Blume–Capel model on the triangles-in-kagome lattice, with J₁, J₁′, J₂ and D

The infinite triangles-in-kagome lattice has sites (2,0), (0,2), (2,2) of type A and (−1,−1), (2,−1), (1,1), (2,1), (−1,2), (1,2) of type B, repeated with periods (4,0) and (0,4), with metric R² = x² + xy + y². Each site has a spin S = 0 or ±1, and H = Σ J SᵢSⱼ + Σ D Sᵢ², counting each pair once, with couplings labelled by symmetry class.

class | R² | example | pairs per site
1 | 1 | (2,0) to (1,1), A–B | 4/3
1′ | 1 | (1,1) to (2,1), B–B | 2/3
2 | 3 | (2,0) to (1,2), A–B | 2/3

Bound the ground-state energy per site, E₀, for (J₁, J₁′, J₂, D) = (−5, 4, 1, 4), (3, 3, 1, 2) and (3, −3, 1, 1).

With spatial averages Q = ⟨S²⟩ and C = ⟨SᵢSⱼ⟩, the energy per site is E = (4/3)J₁C₁ + (2/3)J₁′C₁′ + (2/3)J₂C₂ + (1/3)DQ_A + (2/3)DQ_B. An inequality that holds in every state of a small cluster can be averaged over all the cluster's symmetry images. That makes it a linear constraint on these moments in any configuration, periodic or not. Below, a, b, c, … are the values on a cluster's sites, in order, and brackets give the classes of their pairs. Each step adds a constraint that the last optimum violates, and minimizes E again. The steps were picked from a wider search, with the final certificate known.

For (−5, 4, 1, 4), E = (4/3)Q_A + (8/3)Q_B − (20/3)C₁ + (8/3)C₁′ + (2/3)C₂. Term by term, E ≥ −10 at the moments (Q_A, Q_B, C₁, C₁′, C₂) = (0, 0, 1, −1, −1).
On the pair a (2,0), b (1,1) [types AB; in class 1], b² − ab ≥ 0 in all 3² states, so L₁ = Q_B − C₁ ≥ 0. It was −1 at the last optimum; now linear programming gives E ≥ −22/3 at (0, 1, 1, −1, −1).
On the sites of L₁, a² − ab ≥ 0 in all 3² states, so L₂ = Q_A − C₁ ≥ 0. It was −1; now E ≥ −6 at (1, 1, 1, −1, −1).
On the equilateral triangle a (2,0), b (1,1), c (2,1) [types ABB; ab, ac in class 1; bc in 1′], 2a² + b² + c² − 3ab − 3ac + 2bc ≥ 0 in all 3³ states, so L₃ = Q_A + Q_B − 3C₁ + C₁′ ≥ 0. It was −2; now E ≥ −2 at (1, 0, 0, −1, −1).
On (2,0), (1,2) [types AB; in class 2], b² + ab ≥ 0 in all 3² states, so L₄ = Q_B + C₂ ≥ 0. It was −1; now E ≥ −14/9 at (1, 1, 1/3, −1, −1).
On the sites of L₃, b² + c² − ab − ac + 2bc ≥ 0 in all 3³ states, so L₅ = Q_B − C₁ + C₁′ ≥ 0. It was −1/3; now E ≥ −4/3 at (1, 1, 1/2, −1/2, −1).
On the sites of L₃, −ab − ac + bc ≥ −1 in all 3³ states, so L₆ = 1 − 2C₁ + C₁′ ≥ 0. It was −1/2; now E ≥ −1 at (1, 1/2, 1/2, 0, −1/2).
On the rhombus a (2,0), b (1,1), c (2,1), d (1,2) [types ABBB], add these lines, whose means follow the arrows:
  2a² → 2Q_A
  b² + c² + d² → 3Q_B
  −3(ab + ac) → −6C₁
  2bc − 2(bd + cd) → −2C₁′
  3ad → 3C₂
Over 3⁴ states the least sum is 0, so L₇ = 2Q_A + 3Q_B − 6C₁ − 2C₁′ + 3C₂ ≥ 0. It was −1; now E ≥ −8/9 at (2/3, 2/3, 1/3, −1/3, −2/3).
The certificate is E + 8/9 = (10/9)L₃ + (1/3)L₄ + (8/9)L₅ + (8/9)L₆ + (1/9)L₇, in which no term is negative. From above, a search of periodic cells suggests S = −1 at (1,2), (2,2), (3,2); S = +1 at (2,0), (1,1), (3,3); otherwise S = 0, with periods (4,0), (0,4) (9-site cell). Per cell SᵢSⱼ sums to 4 over 12, −2 over 6 and −4 over 6 pairs, which matches the optimum, so E₀ = −8/9.
Relative to the ordering energy (a uniformly random configuration’s energy minus this one’s), 8/3 + 8/9 = 32/9, the gap went 256%, 181%, 144%, 31%, 19%, 13%, 3.1%, 0, and dropping one constraint reopens it to 9.4% (L₃), 2.1% (L₄), 13% (L₅), 13% (L₆) or 3.1% (L₇). For general couplings the multipliers are (4J₁ + 4J₁′ + 2J₂ + 3D)/9 on L₃, (2J₁ + 2J₁′ + 3J₂)/3 on L₄, (3D − 4J₁ − 4J₁′ − 8J₂)/9 on L₅, (2J₁′ + 4J₂ − 4J₁ − 6D)/9 on L₆ and (−2J₁ − 2J₁′ − J₂)/9 on L₇. Varying J₂ alone, the proof holds for 2/3 ≤ J₂ ≤ 2.

For (3, 3, 1, 2), E = (2/3)Q_A + (4/3)Q_B + 4C₁ + 2C₁′ + (2/3)C₂. With L₁ to L₇, E ≥ −6 at (0, 0, −1, −1, 0).
On the sites of L₁, b² + ab ≥ 0 in all 3² states, so L₈ = Q_B + C₁ ≥ 0. It was −1; now E ≥ −16/3 at (0, 1, −1, −1, −1).
On the sites of L₄, a² + ab ≥ 0 in all 3² states, so L₉ = Q_A + C₂ ≥ 0. It was −1; now E ≥ −14/3 at (0, 1, −1, −1, 0).
On the sites of L₃, 2a² + b² + c² + 3ab + 3ac + 2bc ≥ 0 in all 3³ states, so L₁₀ = Q_A + Q_B + 3C₁ + C₁′ ≥ 0. It was −3; now E ≥ −2 at (1, 1, −1/3, −1, −1).
On (2,0), (1,1), (1,2) [types ABB; ab in 1; bc in 1′; ac in 2], ab + ac + bc ≥ −1 in all 3³ states, so L₁₁ = 1 + C₁ + C₁′ + C₂ ≥ 0. It was −4/3; now E ≥ −7/6 at (1, 1/4, −1/4, −1/2, −1/4).
On the sites of L₃, b² + c² + ab + ac + 2bc ≥ 0 in all 3³ states, so L₁₂ = Q_B + C₁ + C₁′ ≥ 0. It was −1/2; now E ≥ −1 at (1, 1/2, −1/2, 0, −1/2).
On the sites of L₇, add:
  2a² → 2Q_A
  b² + c² + d² → 3Q_B
  3(ab + ac) → 6C₁
  2(bc + bd + cd) → 6C₁′
  3ad → 3C₂
Over 3⁴ states the least sum is 0, so L₁₃ = 2Q_A + 3Q_B + 6C₁ + 6C₁′ + 3C₂ ≥ 0. It was −1; now E ≥ −8/9 at (1, 2/3, −2/3, 1/3, −2/3).
The certificate is E + 8/9 = L₁₀ + (1/3)L₁₁ + (1/9)L₁₃ + (5/9)(1 − Q_A). Take S = 0 at (2,1), (3,3); S = +1 at (2,0), (0,2), (2,2); otherwise S = −1, with periods (4,0), (0,4) (9-site cell). Per cell SᵢSⱼ sums to −8 over 12, 2 over 6 and −4 over 6 pairs, which matches the optimum, so E₀ = −8/9.
Relative to the ordering energy, 4/3 + 8/9 = 20/9, the gap went 230%, 200%, 170%, 50%, 13%, 5.0%, 0, and dropping one constraint reopens it to 50% (L₁₀), 5.0% (L₁₁) or 5.0% (L₁₃). For general couplings the multipliers are (J₂ + D − J₁′)/3 on L₄, (2J₁ − J₁′)/3 on L₁₀, (2J₁ − J₁′ + 2J₂ − 2D)/3 on L₁₁, (2J₁′ + D − 2J₁ − J₂)/9 on L₁₃ and (2J₁ + J₁′ − 2J₂ − D)/9 on (1 − Q_A). Varying D alone, the proof holds for 2 ≤ D ≤ 5/2.

For (3, −3, 1, 1), E = (1/3)Q_A + (2/3)Q_B + 4C₁ − 2C₁′ + (2/3)C₂. With L₁ to L₁₃, E ≥ −17/3 at (1, 1, −1, 1, −1).
The certificate is E + 17/3 = (1/3)L₄ + (1/3)L₈ + (1/3)L₉ + (11/3)(1 + C₁) + 2(1 − C₁′). Take S = −1 on type A and S = +1 on type B. Per cell SᵢSⱼ sums to −12 over 12, 6 over 6 and −6 over 6 pairs, which matches the optimum, so E₀ = −17/3.
As Q_A = 1 − L₄ + L₈ + L₉ − (1 + C₁), and Q_A ≤ 1 always, any configuration within ε of E₀ has 1 − 3ε ≤ Q_A ≤ 1.

The searches whose results were kept took 0.1 s.